Weighted clusters for the spin-1/2 XY model in a field on a modulated dice lattice, J = (1, 0.5, 0.4), Δ = 0, h = 0.6

Spins 1/2 sit on an infinite dice lattice with a periodic pattern of couplings. Its 2D cell has six sites (A1, A2, B1 to B4), and B3(0,1) is B3 shifted by (0,1) cells. Each cell's twelve bonds form three symmetry classes:
class 1, J₁ = 1: A1–B2, A1–B4, A2–B1, A2–B3(0,1) (making three-site paths)
class 2, J₂ = 0.5: A1–B2(1,0), A1–B4(1,0), A2–B1(−1,0), A2–B3(−1,1) (making three-site paths)
class 3, J₃ = 0.4: A1–B1, A1–B3, A2–B2, A2–B4(0,1) (making three-site paths)
H = Σ J (SˣᵢSˣⱼ + SʸᵢSʸⱼ + Δ SᶻᵢSᶻⱼ) − h Σ Sᶻᵢ counts each bond once, with Δ = 0, h = 0.6 and ħ = 1. Bound the ground-state energy per site, e.

Bounds are rounded outwards (lower ones down, upper ones up), and the levels in the term-by-term sum down; a tiny safety margin can shift even round values. Gaps and percentages come from the printed numbers.

Let t₁, t₂, t₃ be the means of ⟨SˣSˣ + SʸSʸ⟩ over each class, z₁, z₂, z₃ those of ⟨SᶻSᶻ⟩ over each class and m(A), m(B) those of ⟨Sᶻ⟩ over each letter's sites. Then e = (2/3)t₁ + (1/3)t₂ + (4/15)t₃ − 0.2 m(A) − 0.4 m(B). Let each bond take the field (3/19)|J| from an A site and (6/19)|J| from a B site. One bond splits by its total Sᶻ, with levels ±√(0.5² + (3/38)²), −9/38, 9/38 in class 1; ±√(0.25² + (3/76)²), −9/76, 9/76 in class 2; ±√(0.2² + (3/95)²), −9/95, 9/95 in class 3. Term by term, e ≥ −(2/3) × 0.5062 − (2/3) × 0.2531 − (2/3) × 0.2025 = −0.6412.

Any state bounds e from above. These repeat a unit along the given cell vectors, perhaps with commuting or disjoint gates on top, so that interval arithmetic can evaluate them on the infinite lattice.
optimized unit | repeated by | e ≤
six unentangled spins | (1,0) (0,1) | −0.3927
six spins with 12 commuting gates exp(−iθSᶻSᶻ), one a bond, in local axes | (1,0) (0,1) | −0.4120
two 12-site clusters | (2,1) (2,−1) | −0.4124
one 12-site cluster joined by three 4-site gates | (2,0) (0,1) | −0.4152

For Anderson's cluster bound, spread one cell's total couplings, 4 for t₁, 2 for t₂, 1.6 for t₃, 0 for z₁, 0 for z₂, 0 for z₃, −1.2 for m(A) and −2.4 for m(B), over the matching terms in a cluster, to make an operator W. Averaged over its symmetry copies, ⟨W⟩ = 6e in the ground state, so e ≥ λ/6 for its lowest eigenvalue λ. The weights can be tuned, and other terms added with weights that cancel over equivalent places, since neither changes that average. These are six of 50 clusters tried with tuned weights, each the best trade-off of bound and simplicity in its size range, except V, picked as a weaker contrast:
I, A1 with two of its six neighbours and three further sites: A1, B2, B4, A1(−1,0), A2, A2(0,−1)
II, a square with four of its ten neighbours: A1, B1, A2, B2, B4, B3(0,1), A1(−1,0), A2(1,0)
III, A1 with its six neighbours and three further sites: A1, B2, B4, A1(−1,0), B2(1,0), B4(1,0), B1, B3, A2, A2(0,−1)
IV, a square with eight of its ten neighbours: A1, B2, A1(−1,0), B4, B1, B3, A2, A2(0,−1), B2(−1,0), B4(−1,0), B2(1,0), B4(1,0)
V, a square with six of its ten neighbours and two further sites: A1, B2, A1(−1,0), B4, B1(−1,0), B3(−1,0), A2, A2(0,−1), B1, B3, B1(−1,−1), B3(−1,1)
VI, a square with its ten neighbours: A1, B2, A1(−1,0), B4, B1(−1,0), B3(−1,0), A2, A2(0,−1), B1, B3, B2(−1,0), B4(−1,0), B2(1,0), B4(1,0)

The table has certified lower bounds on e, with the number of free weights in brackets. The gap is from a row's best bound to the best trial state's energy, relative to that energy's magnitude, 0.4152.
cluster | sites | bonds by class | equal weights | tuned weights | added pair terms | added three-site terms | gap | seconds
I | 6 | 2+2+2 | −0.4711 | −0.4552 (2) | none free | none free | 9.6% | 0.3
II | 8 | 4+4+2 | −0.4560 | −0.4424 (6) | none free | −0.4424 (12) | 6.6% | 0.9
III | 10 | 4+4+4 | −0.4702 | −0.4355 (10) | −0.4355 (12) | −0.4354 (23) | 4.9% | 2
IV | 12 | 6+4+4 | −0.4505 | −0.4302 (13) | −0.4295 (23) | −0.4293 (61) | 3.4% | 10
V | 12 | 4+6+6 | −0.4764 | −0.4401 (15) | −0.4395 (23) | −0.4386 (74) | 5.6% | 12
VI | 14 | 6+6+6 | −0.4530 | −0.4289 (18) | −0.4275 (42) | not run | 3.0% | 34
On VI, tuned weights close 64% of the gap from −0.4530 and added pair terms 3.7%. The 10 sites of III beat the 12 of V by 0.0032.

Number the sites of III from 1 to 10. Each row's terms share its weight evenly.
for | terms | equal weight | mean in a ground state of that W | tuned weight
t₁ | 1–2, 1–3 | 2 | −0.295 | 4.2
t₁ | 7–9, 8–10 | 2 | −0.397 | −0.2
t₂ | 1–5, 1–6 | 1 | −0.141 | 1.12
t₂ | 2–4, 3–4 | 1 | −0.205 | 0.88
t₃ | 1–7, 1–8 | 0.8 | −0.194 | 0.96
t₃ | 2–9, 3–10 | 0.8 | −0.225 | 0.64
z₁ | 1–2, 1–3 | 0 | −0.064 | −0.62
z₁ | 7–9, 8–10 | 0 | −0.150 | 0.62
z₂ | 1–5, 1–6 | 0 | 0.0001 | 0.14
z₂ | 2–4, 3–4 | 0 | 0.033 | −0.14
z₃ | 1–7, 1–8 | 0 | −0.016 | 0.05
z₃ | 2–9, 3–10 | 0 | −0.030 | −0.05
m(A) | 1 | −0.3 | 0.037 | −0.94
m(A) | 4 | −0.3 | 0.310 | −0.06
m(A) | 9, 10 | −0.6 | 0.044 | −0.2
m(B) | 2, 3 | −0.8 | 0.204 | −1.82
m(B) | 5, 6 | −0.8 | 0.448 | −0.27
m(B) | 7, 8 | −0.8 | 0.131 | −0.31
Equal weights let m(B) be 0.131 on site 7 but 0.448 on the equivalent site 5. Tuning gives these two terms the weights −0.16 and −0.14, and both means become 0.263 in a mixture of the tuned W's lowest states. For total Sᶻ = 0, 1, 2, 3, 4, W's lowest levels are −2.4898, −2.5951, −2.6130, −2.5729, −2.4326, and no other sector goes below the least of them. With these rounded weights, interval Cholesky factorization proves W ≥ −2.6131, so e ≥ −0.4356. The table's −0.4355 comes from a separate certificate, with the weights tuned to seven decimals.

The best lower bound is the table's entry for VI with added pair terms, whose certificate isn't printed. So −0.4275 ≤ e ≤ −0.4152, which is 0.0225 to 0.0348 below the unentangled state's −0.3927. Diagonalizing 12 sites with periods (2,0) (0,1) gives an uncertified −0.4275.
uncertified mean | optimum of cluster VI | best trial state | difference × coefficient in e
t₁ | −0.2611 | −0.2492 | 0.0079
t₂ | −0.2189 | −0.2067 | 0.0041
t₃ | −0.2120 | −0.1922 | 0.0053
z₁ | −0.0259 | −0.0143 | 0.0000
z₂ | 0.0024 | 0.0122 | 0.0000
z₃ | 0.0074 | 0.0205 | 0.0000
m(A) | 0.1057 | 0.1216 | −0.0032
m(B) | 0.2567 | 0.2616 | −0.0020
The last column adds up to 0.0121, which differs from cluster VI's gap of 0.0123 owing to rounding.

Retuning cluster IV, without added terms, at other values of h gives these bounds, beside some of its uncertified means:
h | e ≥ | m(A) | m(B)
0 | −0.3636 | 0.00 | 0.00
0.2 | −0.3717 | 0.03 | 0.11
0.4 | −0.3948 | 0.07 | 0.21
0.8 | −0.4784 | 0.15 | 0.30
1 | −0.5390 | 0.26 | 0.37
1.4 | −0.7001 | 0.50 | 0.50
Used as a trial state at another h, the original ground state has energy e + (−(1/3)m(A) − (2/3)m(B))(h − 0.6), which can't be below that row's bound. Since e ≤ −0.4152, h = 1 gives (1/3)m(A) + (2/3)m(B) ≤ (−0.5390 + 0.4152)/(−0.4) ≤ 0.310 and h = 0.2 gives (1/3)m(A) + (2/3)m(B) ≥ (−0.3717 + 0.4152)/0.4 ≥ 0.108.